A wire network of nine cells at flux 1/12 per square

1 2 · ·
3 4 5 6
7 8 9 ·

Equal digits mark the unit squares of one cell, and thin wires follow the cells' outlines. With f = 1/12 flux quanta per square, bound the lowest eigenvalue λ of (−i d/ds − a)², where a is the vector potential along a wire and junctions are Kirchhoff. In a superconductor, λ sets the Little–Parks shift of Tc.

Bounds are rounded outwards (lower ones down, upper ones up). Percentages come from the printed bounds.

From the picture's lower left corner, the junctions are at A(1, 3), B(0, 2), C(1, 2), D(2, 2), E(3, 2), F(0, 1), G(1, 1), H(2, 1), I(3, 1), J(1, 0), K(2, 0). A ring of length P whose flux is δ from an integer costs at least (2πδ/P)². Share out each wire's kinetic energy among rings:

cells enclosed | wires | P | flux | level | share | share×level ≥
1 | AB AC BC | 4 | 1/12 | π²/576 | 1/2 | 0.0085
4 | CD CG DH GH | 4 | 1/12 | π²/576 | 1/2 | 0.0085
6 | EI EI′ | 4 | 1/12 | π²/576 | 1/2 | 0.0085
7 | FG FJ GJ | 4 | 1/12 | π²/576 | 1/2 | 0.0085
9 | HI HK IK | 4 | 1/12 | π²/576 | 1/2 | 0.0085
4, 5, 8, 9 | CD CG DE EI GJ IK JK | 8 | 1/3 | π²/144 | 1/2 | 0.0342
2, 3, 4, 7, 8 | AC AD BC BF DH FJ HK JK | 10 | 5/12 | π²/144 | 1/2 | 0.0342
1, 2, 3, 4, 5, 6 | AB AD BF DE EI′ FG GH HI | 12 | 1/2 | π²/144 | 1/2 | 0.0342

No wire's shares may exceed 1 in all, and each wire collects share×level from every ring through it. The phase θ is for later.

wire | cells beside it | ℓ | θ = 2πf∫x dy | share used | cost per probability
AB | 1 | 2 | 0 | 1 | 0.0085 + 0.0342 = 0.0427
AC | 1, 2 | 1 | −π/6 | 1 | 0.0085 + 0.0342 = 0.0427
AD | 2 | 2 | −π/3 | 1 | 0.0342 + 0.0342 = 0.0684
BC | 1, 3 | 1 | 0 | 1 | 0.0085 + 0.0342 = 0.0427
BF | 3 | 1 | 0 | 1 | 0.0342 + 0.0342 = 0.0684
CD | 2, 4 | 1 | 0 | 1 | 0.0085 + 0.0342 = 0.0427
CG | 3, 4 | 1 | −π/6 | 1 | 0.0085 + 0.0342 = 0.0427
DE | 5 | 1 | 0 | 1 | 0.0342 + 0.0342 = 0.0684
DH | 4, 5 | 1 | −π/3 | 1 | 0.0085 + 0.0342 = 0.0427
EI | 5, 6 | 1 | −π/2 | 1 | 0.0085 + 0.0342 = 0.0427
EI′ | 6 | 3 | −2π/3 | 1 | 0.0085 + 0.0342 = 0.0427
FG | 3, 7 | 1 | 0 | 1 | 0.0085 + 0.0342 = 0.0427
FJ | 7 | 2 | 0 | 1 | 0.0085 + 0.0342 = 0.0427
GH | 4, 8 | 1 | 0 | 1 | 0.0085 + 0.0342 = 0.0427
GJ | 7, 8 | 1 | −π/6 | 1 | 0.0085 + 0.0342 = 0.0427
HI | 5, 9 | 1 | 0 | 1 | 0.0085 + 0.0342 = 0.0427
HK | 8, 9 | 1 | −π/3 | 1 | 0.0085 + 0.0342 = 0.0427
IK | 9 | 2 | −π/2 | 1 | 0.0085 + 0.0342 = 0.0427
JK | 8 | 1 | 0 | 1 | 0.0342 + 0.0342 = 0.0684

The cheapest wire bounds the whole, so λ ≥ 0.0427, set by AB, AC, BC, CD, CG, DH, EI, EI′, FG, FJ, GH, GJ, HI, HK and IK. From above, London's trial state has constant modulus. If its phase winds (0, 0, 0, 0, 0, 0, 0, 0, 0) times around the cells, its loop currents 2πj obey Kirchhoff's equations, with lengths as resistances and winding − flux as the source:

4j₁ − j₂ − j₃ = −1/12
−j₁ + 4j₂ − j₄ = −1/12
−j₁ + 4j₃ − j₄ − j₇ = −1/12
−j₂ − j₃ + 4j₄ − j₅ − j₈ = −1/12
−j₄ + 4j₅ − j₆ − j₉ = −1/12
−j₅ + 4j₆ = −1/12
−j₃ + 4j₇ − j₈ = −1/12
−j₄ − j₇ + 4j₈ − j₉ = −1/12
−j₅ − j₈ + 4j₉ = −1/12

Thus j ≈ (−0.051919, −0.055228, −0.069117, −0.085657, −0.065172, −0.037126, −0.055558, −0.069780, −0.054571), and Σj×(right side) ≈ 0.045344. Times 4π², over the total length 25, this gives λ ≤ 0.07161. The windings (0, 0, 0, 0, 0, 0, 1, 0, 0) give the next-lowest value, 0.3678.

Solving on each wire gives an exact count. The levels below k² number Σ⌊kℓ/π⌋ plus the negative pivots of the Hermitian matrix with diagonal Σ cot kℓ and off-diagonals −Σexp(iθ)/sin kℓ.

Here every kℓ is below π, so only the pivots count.

k | pivots, A to K | count
0.2646 | 7.11, 8.54, 10.0, 9.71, 6.86, 6.73, 9.51, 10.5, 3.89, 4.78, 0.0050 | 0
0.2647 | 7.11, 8.54, 10.0, 9.71, 6.86, 6.72, 9.50, 10.5, 3.89, 4.77, −0.00020 | 1

The count gives 0.070013 ≤ λ ≤ 0.070067. The rings reach 61% of that upper bound, and London's exceeds it by 2.2%.

The three methods at this and other fields:

flux f | rings' bound, best shares | λ | London's bound | windings
1/12 | 0.0428 | 0.070013 to 0.070067 | 0.0717 | (0, 0, 0, 0, 0, 0, 0, 0, 0)
1/6 | 0.111 | 0.213 to 0.214 | 0.287 | (0, 0, 0, 0, 0, 0, 0, 0, 0)
1/4 | 0.214 | 0.335 to 0.336 | 0.410 | (0, 0, 0, 1, 0, 0, 0, 0, 0)
1/3 | 0.141 | 0.425 to 0.426 | 0.597 | (1, 0, 0, 0, 1, 0, 0, 1, 0)
5/12 | 0.220 | 0.483 to 0.484 | 0.599 | (0, 1, 1, 0, 1, 0, 0, 1, 0)
1/2 | 0.333 | 0.452 to 0.453 | 0.567 | (0, 1, 1, 0, 1, 0, 0, 1, 0)